Exact dimer ground states of the spin-(2, 2, 3/2) bond-alternating diamond chain

Each cell n ∈ ℤ has spins aₙ, bₙ and cₙ of lengths 2, 2 and 3/2 (ħ = 1), in that order. With Tₙ = aₙ + bₙ,

H = D + λV, D = Σₙ 0.5 Tₙ², V = Σₙ [cₙ·Tₙ₊₁ + 2 cₙ·Tₙ].

Singlets on these dimers have energy 0. Bracket the range −λ₋ ≤ λ ≤ λ₊ in which no state is lower.

Bounds are rounded outwards (lower ones down, upper ones up), but values after ≈ are rounded to the nearest. Percentages come from the printed bounds.

If C is a spin, or a sum of spins, outside a dimer of total spin T, and has length at most ℓ, then −r T²/2 ≤ C·T ≤ ℓ T²/2, with r = 1 for ℓ = ½ and ℓ + 1 otherwise, the triplet being the worst case. H ≥ 0 as long as each dimer's term in D pays for its terms in λV.

For λ > 0, the terms of V, grouped by dimer, obey (cₙ₋₁ + cₙ)·Tₙ + cₙ·Tₙ ≥ −(4 + 5/2) Tₙ²/2, so λ₊ ≥ 2/13. H is also the sum of the translates of

0.5 T₂² + λ[c₁·T₂ + 2 c₂·T₂],

which on c₁…c₂ first turns negative at |λ| = 0.3333 for total spin 0, 0.2061 for 1, 0.1624 for 2 and 0.5840 for 3 (and no sooner for any other), so λ₊ ≥ 0.162.

Any state with ⟨λV⟩ < 0 wins once |λ| > ⟨D⟩/|⟨V⟩|. Trial states that gained little or nothing are left out. As a product state that repeats every two cells, couple a₁ with b₁ to a singlet, so that ⟨a₁·b₁⟩ = −6; couple a₂ + c₂ (spin 7/2) with b₂ to total spin 3/2, pointing down, so that ⟨a₂·b₂⟩ = −36/7, ⟨b₂·c₂⟩ = −27/7, ⟨aᶻ₂⟩ = −54/35, ⟨cᶻ₂⟩ = −81/70 and ⟨bᶻ₂⟩ = 6/5; point c₁ up. Per cell this has ⟨D⟩ = 3/7 and ⟨V⟩ = −39/35, so λ₊ ≤ 5/13 ≈ 0.3846. The best state of a finite run, with singlets and unpolarized lone spins elsewhere, gives λ₊ ≤ 1/5 on a₁b₁c₁ (total spin ½) and 0.1624 on c₁…c₂ (2). Sharing each term among its copies in a cluster, equally or optimally, gives these lower bounds on λ₊:

best cluster tried of each length | equal shares | optimized | short of 0.1624 by | time
c₁…c₂ | 0.1623 | 0.1623 | 0.062% | 0.03 s

So 0.1623 ≤ λ₊ ≤ 0.1624. The lower bound comes from the row c₁…c₂, and the upper from the finite run c₁…c₂, by separate certificates that are not printed.

For λ < 0, the terms of −V, grouped by dimer, obey −(cₙ₋₁ + cₙ)·Tₙ − cₙ·Tₙ ≥ −(3 + 3/2) Tₙ²/2, so λ₋ ≥ 2/9.

As a product state that repeats every cell, point a₁, b₁, c₁ up. Per cell this has ⟨D⟩ = 10 and ⟨V⟩ = 18, so λ₋ ≤ 5/9 ≈ 0.5556. Finite runs give λ₋ ≤ 1/3 on a₁b₁c₁ (total spin 5/2) and 2/9 on c₁…c₂ (4). So λ₋ = 2/9 exactly. The upper bound comes from the finite run c₁…c₂, by a separate certificate that is not printed.